Four estimates tested against bounds for a lattice exciton on a star with three arms

The bonds ⟨ij⟩ are 1–2, 1–3, 1–4. An electron hops with amplitude −t and a hole with −t′. They have energy U on the same site and V on bonded sites. On which side of the lowest eigenvalue E₀ do the usual estimates from three moments of a state φ fall?
  (a) t = 1; t′ = 1; U = −8; V = −1; φ is spread over all configurations
  (b) t = 3; t′ = 4; U = −12; V = −2; φ is built from a configuration of lowest energy
  (c) t = 2; t′ = 1; U = −3; V = 0; φ is spread over all configurations

Bounds are rounded outwards (lower ones down, upper ones up), while estimates and Ritz values are rounded to the nearest. Percentages come from the rounded numbers as printed.

(a) Let ψ depend on the particles' sites, in the order named. No off-diagonal element is positive, so by Perron–Frobenius some ground state is nonnegative and has every symmetry. Up to the site permutations (2 3 4) and (2 3), the amplitudes (with their weights) are ψ₁ on [1,1] (1), ψ₂ on [1,2] (3), ψ₃ on [2,1] (3), ψ₄ on [2,2] (3), ψ₅ on [2,3] (6). The weight w counts the configurations that share an amplitude. H is symmetric for the squared norm Σ wψ², and ⟨H⟩ = Σ wψ(Hψ)/Σ wψ². On the amplitudes, H acts as
  (Hψ)₁ = −8ψ₁ − 3ψ₂ − 3ψ₃
  (Hψ)₂ = −ψ₁ − ψ₂ − ψ₄ − 2ψ₅
  (Hψ)₃ = −ψ₁ − ψ₃ − ψ₄ − 2ψ₅
  (Hψ)₄ = −ψ₂ − ψ₃ − 8ψ₄
  (Hψ)₅ = −ψ₂ − ψ₃

φ = (1, 1, 1, 1, 1) has Hφ = (−14, −5, −5, −10, −2) and H²φ = (142, 33, 33, 90, 10). Its means of H, H² and H³ are −86/16, 670/16, −5798/16, so its energy is η = −43/8, with variance σ² = 831/64 and third central moment κ = 585/256. In the span of φ and Hφ, the Ritz values are η + y ± √(y² + σ²) with y = κ/(2σ²), here −2929/554 ± √(38025/4910656 + 831/64) ≈ −8.891, −1.683, and φ's squared overlap with the lower state is p = [1 + y/√(y² + σ²)]/2 ≈ 0.512.

For any positive ψ, the lowest level is a weighted average of the entry-by-entry ratios Hψ/ψ, as the overlap of ψ with that nonnegative ground state shows. So the least ratio is a lower bound (Barta), while ⟨H⟩ is an upper bound. ψ = (51, 9, 9, 17, 2) gives Hψ = (−462, −81, −81, −154, −18), with ratios of about −9.06, −9, −9, −9.06, −9. The least gives E₀ ≥ −154/17 ≥ −9.0589, and ⟨H⟩ = (−23562 − 2187 − 2187 − 7854 − 216)/(2601 + 243 + 243 + 867 + 24) = −353/39 ≤ −9.0512.

Hence −9.0589 ≤ E₀ ≤ −9.0512, a gap of 0.73% of the trial energy's depth below the best unsymmetrized configuration (at −8). Numerically (uncertified) E₀ ≈ −9.05133, so the lower bound has 98% of the slack.

Set against that enclosure, the estimates from φ (with the Ritz values and p unrounded) are
  Weinstein, η − σ: −8.978, above E₀
  Temple, η − σ²/(β − η) with the upper Ritz value for β: −8.891, above E₀
  Davidson, which multiplies the lower Ritz value's gain on η by 2 − p: −10.607, below E₀
  connected moments, η − σ⁴/κ: −79.153, below E₀
Temple's formula has returned the lower Ritz value, an upper bound: it needs a β that is at most the second level. Weinstein's interval η ± σ always holds some level, but here not the lowest.

(b) Now
  (Hψ)₁ = −12ψ₁ − 12ψ₂ − 9ψ₃
  (Hψ)₂ = −4ψ₁ − 2ψ₂ − 3ψ₄ − 6ψ₅
  (Hψ)₃ = −3ψ₁ − 2ψ₃ − 4ψ₄ − 8ψ₅
  (Hψ)₄ = −3ψ₂ − 4ψ₃ − 12ψ₄
  (Hψ)₅ = −3ψ₂ − 4ψ₃

φ = (1, 0, 0, 0, 0) has Hφ = (−12, −4, −3, 0, 0) and H²φ = (219, 56, 42, 24, 24). Its means of H, H² and H³ are −12, 219, −3678, so η = −12, with σ² = 75 and κ = 750. The Ritz values are −7 ± √(25 + 75) ≈ −17.000, 3.000, and p ≈ 0.750.

ψ = (41, 14, 13, 14, 5) gives Hψ = (−777, −264, −245, −262, −94), with ratios of about −18.95, −18.86, −18.85, −18.71, −18.8. The least gives E₀ ≥ −777/41 ≥ −18.9513, and ⟨H⟩ = (−31857 − 11088 − 9555 − 11004 − 2820)/(1681 + 588 + 507 + 588 + 150) ≤ −18.8742.

Hence −18.9513 ≤ E₀ ≤ −18.8742, a gap of 1.1% of the trial energy's depth below the best unsymmetrized configuration (at −12). Numerically E₀ ≈ −18.8753, so the lower bound has 99% of the slack.

Set against that enclosure, the estimates from φ (with the Ritz values and p unrounded) are
  Weinstein: −20.660, below E₀
  Temple: −17.000, above E₀
  Davidson: −18.250, above E₀
  connected moments: −19.500, below E₀

(c) Now
  (Hψ)₁ = −3ψ₁ − 3ψ₂ − 6ψ₃
  (Hψ)₂ = −ψ₁ − 2ψ₄ − 4ψ₅
  (Hψ)₃ = −2ψ₁ − ψ₄ − 2ψ₅
  (Hψ)₄ = −2ψ₂ − ψ₃ − 3ψ₄
  (Hψ)₅ = −2ψ₂ − ψ₃

φ = (1, 1, 1, 1, 1) has Hφ = (−12, −7, −5, −6, −3) and H²φ = (87, 36, 36, 37, 19). Its means of H, H² and H³ are −84/16, 528/16, −3348/16, so η = −21/4, with σ² = 87/16 and κ = 675/32. The Ritz values are −96/29 ± √(50625/13456 + 87/16) ≈ −6.343, −0.277, and p ≈ 0.820.

ψ = (22, 8, 9, 7, 4) gives Hψ = (−144, −52, −59, −46, −25), with ratios of about −6.55, −6.5, −6.56, −6.57, −6.25. The least gives E₀ ≥ −46/7 ≥ −6.5715, and ⟨H⟩ = (−3168 − 1248 − 1593 − 966 − 600)/(484 + 192 + 243 + 147 + 96) = −7575/1162 ≤ −6.5189.

Hence −6.5715 ≤ E₀ ≤ −6.5189, a gap of 1.5% of the trial energy's depth below the best unsymmetrized configuration (at −3). Numerically E₀ ≈ −6.5202, so the lower bound has 98% of the slack.

Set against that enclosure, the estimates from φ (with the Ritz values and p unrounded) are
  Weinstein: −7.582, below E₀
  Temple: −6.343, above E₀
  Davidson: −6.541, undecided
  connected moments: −6.652, below E₀